Barta bounds for the 1sσ level of KF²⁷⁺ at R = 0.1

An electron in ℝ³ has H = −½Δ − 19/r_A − 9/r_B in atomic units, with A and B fixed 0.1 apart. With ξ = (r_A+r_B)/0.1 and η = (r_B−r_A)/0.1, 1sσ is f(ξ)g(η), where f has no node and g has no node. We enclose its energy E without any integral.

Bounds are rounded outwards (lower ones down, upper ones up). Gaps come from the printed bounds.

The atomic ψ = exp(−19r_A) has Hψ/ψ = −361/2 − 9/r_B, which has no floor. With both cusps, exp(−19r_A − 9r_B) has Hψ/ψ = −221 − 171cos θ, where AB subtends θ at the electron, so −392 ≤ E ≤ −50.

For E = −200p², 2r_Ar_B(H−E) acts on fg as the sum of
X = −(ξ²−1)∂² − 2ξ∂ + p²(ξ²−1) − 2.8ξ and Y = −(1−η²)∂² + 2η∂ + p²(1−η²) − η.
X's lowest eigenvalue α and Y's lowest β grow with p and cancel at 1sσ, so α + β ≥ 0 at some p proves E ≥ −200p². By Barta's inequality they lie within the ranges of Xf/f and Yg/g for positive trial functions.

From below, take p = 1.169, t = (ξ−1)/(ξ+1) in [0,1), and f = (ξ+1)^(0.198) e^(−1.169ξ)h(t). Then Xf/f has the term (2.338×1.198 − 2.8)ξ ≥ 0.000924, and the rest is −0.6609 − 0.0392t − [t(1−t)²h″ + (1 − 6.28t + 0.604t²)h′]/h. Put h = exp(∫v dt) with v = 0.007. That makes the rest
−0.6679 + 0.0047t − 0.0041t² − (5×10⁻⁵)t³,
whose turning and end values are −0.6679 at t = 0, −0.6666 at 0.56 and −0.6674 at 1. Adding the ξ term's 0.000924, α ≥ −0.667.
Put g = exp(∫v dη) with v = 0.593 + 0.338η − 0.095η². Then Yg/g = 1.3666 − η − 1.3666η² − (1−η²)(0.6896 + 0.2109η + 0.0016η² − 0.0642η³ + 0.0090η⁴) + 2η(0.593 + 0.338η − 0.095η²)
= 0.6769 − 0.0249η − 0.0025η² + 0.0851η³ − 0.0075η⁴ − 0.0642η⁵ + 0.0090η⁶,
whose turning and end values are 0.6800 at η = −1, 0.6719 at −0.83, 0.6820 at −0.32, 0.6711 at 0.36, 0.6773 at 0.82 and 0.6720 at 1. So β ≥ 0.671, α + β ≥ 0.004, and E ≥ −200(1.169)² ≥ −273.32. Here and below, coefficients are shown rounded, but each step and value uses the exact ones.

From above, take p = 1.165, and f = (ξ+1)^(0.201) e^(−1.165ξ)h(t). Then Xf/f has the term (2.33×1.201 − 2.8)ξ ≤ −0.00167, and the rest is −0.6693 − 0.0404t − [t(1−t)²h″ + (1 − 6.258t + 0.598t²)h′]/h. Put h = exp(∫v dt) with v = 0.007. That makes the rest
−0.6763 + 0.0034t − 0.0041t² − (5×10⁻⁵)t³,
whose turning and end values are −0.6763 at t = 0, −0.6756 at 0.41 and −0.6771 at 1. Adding the ξ term's −0.00167, α ≤ −0.677.
Put g = exp(∫v dη) with v = 0.594 + 0.334η − 0.097η². Then Yg/g = 1.3572 − η − 1.3572η² − (1−η²)(0.6868 + 0.2028η − 0.0037η² − 0.0648η³ + 0.0094η⁴) + 2η(0.594 + 0.334η − 0.097η²)
= 0.6704 − 0.0148η + 0.0013η² + 0.0736η³ − 0.0131η⁴ − 0.0648η⁵ + 0.0094η⁶,
whose turning and end values are 0.6740 at η = −1, 0.6637 at −0.80, 0.6731 at −0.27, 0.6678 at 0.28, 0.6732 at 0.75 and 0.6620 at 1. So β ≤ 0.674, α + β ≤ −0.003, and E ≤ −200(1.165)² ≤ −271.44.

At p = 1.169, α's floor −0.667 becomes −0.700 without the coefficient 0.007. At p = 1.169, β's floor 0.671 becomes −0.52 without the coefficient 0.593, −0.01 without the coefficient 0.338 and 0.49 without the coefficient −0.095. Without (ξ+1)^(0.198), Xf/f would fall like −0.462ξ and give no bound.

Tuning p and the polynomials in the two exponents, of the listed degrees in t and η, gives these bounds on E. It starts from a fit to the finite-difference results below. The slack is how far the floors lie under α and β at the true p.
degrees | lower | upper | gap/(−E) | slack under α, β | time
0, 0 | −658 | −195 | 170% | 0.03, 2 | 4 ms
0, 1 | −393 | −255 | 51% | 0.03, 0.7 | 30 ms
1, 2 | −281 | −266 | 5.5% | 0.0005, 0.08 | 90 ms
1, 3 | −272.80 | −271.98 | 0.30% | 0.0005, 0.004 | 50 ms
2, 4 | −272.56 | −272.07 | 0.18% | 1×10⁻⁵, 0.002 | 0.1 s
3, 6 | −272.3355 | −272.3305 | 0.0018% | <10⁻⁶, 3×10⁻⁵ | 0.1 s
4, 8 | −272.33302 | −272.33233 | 0.00025% | <10⁻⁶, 3×10⁻⁶ | 0.1 s

Finite differences, uncertified, give E ≈ −272.333 and α = −β ≈ −0.6725. At degree 3, the best Yg/g touches its floor at −0.83 (weight 0.11), 0.36 (weight 0.63) and 1.00 (weight 0.26), the weights being the Lagrange multipliers of the search for the highest floor. As a distribution these have ⟨η⟩ = 0.40 and ⟨η²⟩ = 0.42, against the true 0.38 and 0.42.